Twelve bosons on Haldane's sphere at 2l = 12 with V₀, V₂ and V₄ repulsion

N = 12 bosons share the 13 orbitals of one Landau level on a sphere, a finite shell with l = 6. That is the value 2l = (4/3) N − 4 of Jain's ν = 3/4 state. With n_m the number of pairs of angular momentum 2l − m (m even), and Haldane's pseudopotentials V_m as coefficients,
H = n₀ + n₂ + n₄.
Bound the ground-state energy E.

Bounds are rounded outwards (lower ones down, upper ones up), and the certificate's constant down. Gaps come from the printed numbers, and the shares of the excess are rounded to sum to 100%.

The 7 numbers n_m ≥ 0 sum to 66. Spread evenly over the pair states they give 45.69, the mean energy of all 2,704,156 states. The occupations 6000000000006 of the L_z orbitals give E ≤ 30.24. An unrestricted condensate (80 ms) gives E ≤ 33.22. The best vector in 61,108 occupation states (6 s) gives E ≤ 30.03. Gaps to the best upper bound are given as shares of the 15.66 gained below that mean.

Minimizing ⟨H⟩ over mean n_m, under conditions that every state obeys, bounds E from below. The rank-k density multipole has the square G_k = 12 + 2 Σ R_k(m) n_m ≥ 0, where the 6j symbol in R_k(m) = 13(−1)^m{6 6 12−m; 6 6 k} makes it a polynomial in x = (12 − m)(13 − m)/84 − 1: R₁ = x, R₂ = (84 x² + x − 28)/55.
With G₁ alone, the minimum 19.89 has n₀ = 378/19 and n₆ = 876/19, where R₁ ≈ 0.857, −0.500 and G₁ = 0. Dually, with rounded multipliers, every V_m ≥ 0.3684 + 0.7368 R₁, and Σ R_k n_m ≥ −6, so E ≥ 66·0.3684 − 6·0.7368 ≥ 19.89.
With G₁, …, G₄ alone, the minimum 20.45 has n₀ ≈ 20.45, n₆ ≈ 44.03 and n₁₂ = 126/83, where R₄ ≈ 0.208, −0.267, 1.000 and G₁ = G₄ = 0. Dually, again with rounded multipliers, every V_m ≥ 0.3919 + 0.6474 R₁ + 0.2554 R₄, so E ≥ 66·0.3919 − 6·0.9028 ≥ 20.44.
With G₁, …, G₅ alone, the minimum 20.71 has n₀ ≈ 20.72, n₆ ≈ 42.73, n₁₀ ≈ 2.26 and n₁₂ ≈ 0.297, where R₅ ≈ 0.092, −0.172, −0.110, −1.000 and G₁ = G₄ = G₅ = 0.
With G₁, …, G₈ alone, the minimum 22.25 has n₀ ≈ 22.26, n₆ ≈ 34.41, n₈ ≈ 6.13 and n₁₂ ≈ 3.20, where R₈ ≈ 0.002, −0.331, 0.351, 1.000 and G₁ = G₇ = G₈ = 0.
Each row gives the bound, and the multipole that its minimum violates most, both from unrounded n_m.
conditions | E ≥ | gap | worst multipole | time
G_k, k ≤ 1 | 19.89 | 65% | G₈ = −18 | <1 ms
G_k, k ≤ 2 | 19.89 | 65% | G₈ = −18 | <1 ms
G_k, k ≤ 3 | 19.89 | 65% | G₈ = −18 | <1 ms
G_k, k ≤ 4 | 20.45 | 61% | G₈ = −14 | <1 ms
G_k, k ≤ 5 | 20.71 | 60% | G₈ = −18 | <1 ms
G_k, k ≤ 6 | 20.71 | 60% | G₈ = −18 | <1 ms
G_k, k ≤ 8 | 22.25 | 50% | all ≥ 0 | <1 ms

A rounded certificate for the full linear program subtracts
0.336 G₁ + 0.004 G₇ + 0.129 G₈
from H, leaving the constant −5.6280 and pair energies ≥ 0.4219. So E ≥ 66·0.4219 − 5.6280 ≥ 22.21. The best trial state's excess of 7.82 over that sits, by unrounded values, in n₁₀ (77%) and G₈ (20%), with the other 3% in smaller terms. The unrounded certificate, which isn't printed, proves the stronger 22.25.

In all, 22.25 ≤ E ≤ 30.03, with the lower bound from the unrounded certificate.

The mean n_m at each optimum, and the structure factor from all the unrounded n_m (uncertified):
m | x | spread evenly | linear program | best trial
0 | 0.86 | 18.13 | 22.26 | 29.70
2 | 0.31 | 15.23 | 0 | 0.30
4 | −0.14 | 12.33 | 0 | 0.04
6 | −0.50 | 9.43 | 34.41 | 1.58
8 | −0.76 | 6.53 | 6.13 | 9.73
10 | −0.93 | 3.63 | 0 | 18.52
12 | −1.00 | 0.73 | 3.20 | 6.13
G_k/12 for k = 1, …, 12, linear program: 0, 3.45, 4.59, 0.40, 0.27, 3.51, 0, 0, 1.06, 3.84, 2.13, 1.94.
Best trial: 0.00, 8.11, 0.28, 3.51, 0.78, 1.45, 0.98, 1.04, 1.00, 0.97, 0.82, 4.31.

With the same H and other fluxes:
2l | E ≥ | E ≤
10 | 27.17 | 30.65
11 | 25.16 | 30.17
12 | 22.25 | 30.03
13 | 19.92 | 26.24
The cusp E(11) + E(13) − 2E(12) lies between −14.98 and 11.91, which leaves its sign open.